Testing a trial state with one node for a quadratic-plus-quartic potential in three dimensions

(a) A particle in three dimensions has H = −∇² + V with V = r⁴ + r²/2 (ħ²/2m = 1). E₀ < E₁ < … are its levels with angular momentum ℓ = 1. Writing ψ = rYf(r), with Y a spherical harmonic, makes f a radial function in 5 dimensions, with ∇²f = f″ + 4f′/r and weight r⁴. The state f = (r² − 5/4)φ with φ = e^(−r²) has as many nodes as the eigenfunction of E₁, and mean energy C. Prove or refute the claim E₁ ≤ C.
(b) E₀ < E₁ < … are its levels with angular momentum ℓ = 3. Writing ψ = r³Yf(r), with Y a spherical harmonic, makes f a radial function in 9 dimensions, with ∇²f = f″ + 8f′/r and weight r⁸. The state f = (r² − 2)φ with φ = e^(−r²) has as many nodes as the eigenfunction of E₁, and mean energy C. The rest is as in (a).

Bounds are rounded outwards (lower ones down, upper ones up), and C is rounded towards E₁. Gaps and percentages come from the rounded numbers as printed.

(a) The variational principle covers the trial state only if it is orthogonal to the exact lowest state. Here f′/φ = 9r/2 − 2r³. Averaging over the normalized φ², ⟨rⁿ⁺²⟩/⟨rⁿ⟩ = (n + 5)/4, so ⟨r²⟩ = 5/4, ⟨r⁴⟩ = 35/16, ⟨r⁶⟩ = 315/64 and ⟨r⁸⟩ = 3465/256. Then
  norm = ⟨r⁴ − 5r²/2 + 25/16⟩ = 35/16 − 25/8 + 25/16 = 5/8
  kinetic = ⟨4r⁶ − 18r⁴ + 81r²/4⟩ = 315/16 − 315/8 + 405/16 = 45/8
  potential = ⟨r⁸ − 2r⁶ + 5r⁴/16 + 25r²/32⟩ = 3465/256 − 315/32 + 175/256 + 125/128 = 685/128
so C = (45/8 + 685/128)/(5/8) = 281/16 > 17.56.

The harmonic potential V₀ = 4r² has levels eₙ = 2(4n + 5). Since
  V − V₀ + 49/16 = r⁴ − 7r²/2 + 49/16 = (r² − 7/4)² ≥ 0
min–max gives E₁ ≥ 18 − 49/16 = 239/16.

A second Ritz value is always an upper bound. Take φ = r^(1/4) e^(−5r²/4) and the orthogonal χ = (r² − 11/10)φ. Matrix elements are taken as (g, Hh) = ∫(g′h′ + Vgh). Averaging over the normalized φ², ⟨rⁿ⁺²⟩/⟨rⁿ⟩ = (2n + 11)/10, so ⟨1/r²⟩ = 10/7, ⟨r²⟩ = 11/10, ⟨r⁴⟩ = 33/20, ⟨r⁶⟩ = 627/200 and ⟨r⁸⟩ = 14421/2000. Then
  (φ, Hφ) = ⟨r⁴ + 27r²/4 − 5/4 + 1/(16r²)⟩ = 33/20 + 297/40 − 5/4 + 5/56 = 277/35
  (φ, Hχ) = ⟨r⁶ + 113r⁴/20 − 547r²/40 + 31/16 − 11/(160r²)⟩ = 627/200 + 3729/400 − 6017/400 + 31/16 − 11/112 = −261/350
  (χ, Hχ) = ⟨r⁸ + 91r⁶/20 − 2489r⁴/100 + 1349r²/50 − 11/4 + 121/(1600r²)⟩ = 14421/2000 + 57057/4000 − 82137/2000 + 14839/500 − 11/4 + 121/1120 = 6512/875
  ‖χ‖² = ⟨r⁴ − 11r²/5 + 121/100⟩ = 33/20 − 121/50 + 121/100 = 11/25
The Ritz values solve (E − 277/35)(E − 592/35) = 68121/53900, so E₀ ≤ 869/70 − √((9/2)² + 68121/53900) < 7.78 and E₁ ≤ 869/70 + √((9/2)² + 68121/53900) < 17.06. That is less than C, so the claim is true here.

So 14.93 ≤ E₁ ≤ 17.06, a gap of 23% of the spacing E₁ − E₀ (9.20). Numerically (uncertified) E₁ ≈ 16.960. On the same scale the lower bound misses it by 22%, and the upper by 1.1%.

(b) Here f′/φ = 6r − 2r³. Averaging over the normalized φ², ⟨rⁿ⁺²⟩/⟨rⁿ⟩ = (n + 9)/4, so ⟨r²⟩ = 9/4, ⟨r⁴⟩ = 99/16, ⟨r⁶⟩ = 1287/64 and ⟨r⁸⟩ = 19305/256. Then
  norm = ⟨r⁴ − 4r² + 4⟩ = 99/16 − 9 + 4 = 19/16
  kinetic = ⟨4r⁶ − 24r⁴ + 36r²⟩ = 1287/16 − 297/2 + 81 = 207/16
  potential = ⟨r⁸ − 7r⁶/2 + 2r⁴ + 2r²⟩ = 19305/256 − 9009/128 + 99/8 + 9/2 = 5607/256
so C = (207/16 + 5607/256)/(19/16) = 8919/304 > 29.33.

The harmonic potential V₀ = 25r²/4 has levels eₙ = (5/2)(4n + 9). Since
  V − V₀ + 529/64 = r⁴ − 23r²/4 + 529/64 = (r² − 23/8)² ≥ 0
min–max gives E₁ ≥ 65/2 − 529/64 = 1551/64.

Take φ = r e^(−3r²/2) and the orthogonal χ = (r² − 11/6)φ. Averaging over the normalized φ², ⟨rⁿ⁺²⟩/⟨rⁿ⟩ = (n + 11)/6, so ⟨1/r²⟩ = 2/3, ⟨r²⟩ = 11/6, ⟨r⁴⟩ = 143/36, ⟨r⁶⟩ = 715/72 and ⟨r⁸⟩ = 12155/432. Then
  (φ, Hφ) = ⟨r⁴ + 19r²/2 − 6 + 1/r²⟩ = 143/36 + 209/12 − 6 + 2/3 = 289/18
  (φ, Hχ) = ⟨r⁶ + 23r⁴/3 − 353r²/12 + 14 − 11/(6r²)⟩ = 715/72 + 3289/108 − 3883/72 + 14 − 11/9 = −83/108
  (χ, Hχ) = ⟨r⁸ + 35r⁶/6 − 1781r⁴/36 + 6115r²/72 − 187/6 + 121/(36r²)⟩ = 12155/432 + 25025/432 − 254683/1296 + 67265/432 − 187/6 + 121/54 = 5291/324
  ‖χ‖² = ⟨r⁴ − 11r²/3 + 121/36⟩ = 143/36 − 121/18 + 121/36 = 11/18
The Ritz values solve (E − 289/18)(E − 481/18) = 6889/7128, so E₀ ≤ 385/18 − √((16/3)² + 6889/7128) < 15.97 and E₁ ≤ 385/18 + √((16/3)² + 6889/7128) < 26.82. That is less than C, so the claim is true here.

So 24.23 ≤ E₁ ≤ 26.82, a gap of 24% of the spacing E₁ − E₀ (10.8). Numerically (uncertified) E₁ ≈ 26.699. On the same scale the lower bound misses it by 23%, and the upper by 1.1%.